Free energy of a spin-1/2 Heisenberg cluster of seven sites

Quantum spins a, b, c, d, e, f, g of size 1/2 have H = ΣJ S·S′ = a·d + a·e + b·d + b·e + c·d + c·e + e·f + f·g. With ħ and Boltzmann's constant 1, bound F = −T ln Z at T = 1/2.

Bounds are rounded outwards (lower ones down, upper ones up), and the gaps between them come from the printed numbers.

There are 2⁷ = 128 states. With X = S(S + 1) = 3/4, the means mₙ of Hⁿ over them are m₁ = 0, m₂ = ΣJ²XX′/3 = (8×(3/4)²)/3 = 3/2 and, with no triangles, m₃ = −ΣJ³XX′/6 = −(8×(3/4)²)/6 = −3/4. Exact integer traces give the next ones as 99/16, −555/64, 10245/256, −46179/512.

Adding angular momenta, d·(a + b + c) ≥ −5/4, e·(a + b + c + f) ≥ −3/2 and f·g ≥ −3/4, so H ≥ −7/2. Parallel spins give the ceiling 2.

Z/128 is the mean over the spectrum of φ(x) = exp(−2x), whose derivatives alternate in sign. A Gauss, Radau or Lobatto rule replaces the spectrum by a few weighted nodes with the same first K moments. It fixes none, one or both of those two ends as nodes, and the others are the roots of an orthogonal polynomial. By Hermite's remainder it overestimates Z if it has a node at −7/2, and otherwise underestimates it.
K = 2: Radau gives (6/55) φ(−7/2) + (49/55) φ(3/7) ≈ 119.6 + 0.4, so F ≥ −4.820.
   Radau gives (8/11) φ(−3/4) + (3/11) φ(2) ≈ 3.259 + 0.005, so F ≤ −3.017.
K = 3: Lobatto gives (42/781) φ(−7/2) + 0.7499 φ(−3/11) + (54/275) φ(2) ≈ 58.97 + 1.29 + 0.004, so F ≥ −4.476.
   Gauss, from the roots of 2x² + x − 3, gives (2/5) φ(−3/2) + (3/5) φ(1) ≈ 8.034 + 0.081, so F ≤ −3.472.
K = 4: Radau, from the roots of 144x² − 61x − 159, gives (114/3637) φ(−7/2) + 0.5289 φ(−0.8601) + 0.4398 φ(1.284) ≈ 34.37 + 2.95 + 0.03, so F ≥ −4.237.
   Radau, from the roots of 56x² + 104x − 27, gives 0.20694 φ(−2.088) + 0.65232 φ(0.2309) + (19/135) φ(2) ≈ 13.47 + 0.41 + 0.003, so F ≤ −3.741.
K = 5: Lobatto, from the roots of 2360x² + 2054x − 1773, gives 0.02026 φ(−7/2) + 0.3209 φ(−1.405) + 0.5431 φ(0.5347) + 0.1157 φ(2) ≈ 22.22 + 5.33 + 0.19 + 0.002, so F ≥ −4.088.
   Gauss, from the roots of 8x³ + 10x² − 28x − 9, gives 0.1197 φ(−2.479) + 0.5740 φ(−0.2974) + 0.3063 φ(1.526) ≈ 17.03 + 1.04 + 0.01, so F ≤ −3.873.
K = 6: Radau, from the roots of x³ − 0.03597x² − 2.955x + 0.2949, gives 0.015577 φ(−7/2) + 0.21686 φ(−1.7495) + 0.5423 φ(0.1000) + 0.2253 φ(1.685) ≈ 17.08 + 7.17 + 0.44 + 0.01, so F ≥ −4.030.
   Radau, from the roots of 3952x³ + 11604x² − 1456x − 7659, gives 0.065698 φ(−2.8236) + 0.3980 φ(−0.8867) + 0.4358 φ(0.7741) + 0.1005 φ(2) ≈ 18.63 + 2.34 + 0.09 + 0.002, so F ≤ −3.949.

Twenty traces took <0.01 s. Gaps are relative to −T ln 128 − F, which is 1.56 at the last row's midpoint, and some odd K are skipped.
K | F ≥ | F ≤ | gap
6 | −4.030 | −3.949 | 5.2%
7 | −3.999 | −3.972 | 1.7%
8 | −3.9909 | −3.9831 | 0.50%
9 | −3.9882 | −3.9861 | 0.13%
10 | −3.98731 | −3.98680 | 0.033%
12 | −3.986979 | −3.986958 | 0.0013%
14 | −3.98696506 | −3.98696447 | 3.8×10⁻⁵%
For the lower bound at K = 6, the bond-by-bond floor −6 gives −4.539, and the floor −3.35 from a certified diagonalization gives −4.014.

The susceptibility has χT = tr M²e^(−H/T)/Z, with M = ΣSᶻ. The same rules bound that trace, on the spectrum weighted by M², and it is divided by the opposite bound on Z. The mean of M² over all states is ΣX/3 = 7/4, that of M²H is (2/9)ΣJXX′ = 1, and higher powers of H give 47/16, 43/16, 319/32, 1741/256. With K = 12:
T | F ≥ | F ≤ | χT ≥ | χT ≤
2 | −10.106 | −10.105 | 1.297 | 1.298
1 | −5.681 | −5.680 | 0.958 | 0.959
1/2 | −3.987 | −3.986 | 0.581 | 0.582
1/4 | −3.543 | −3.539 | 0.32 | 0.34
1/8 | −3.46 | −3.42 | 0.17 | 0.39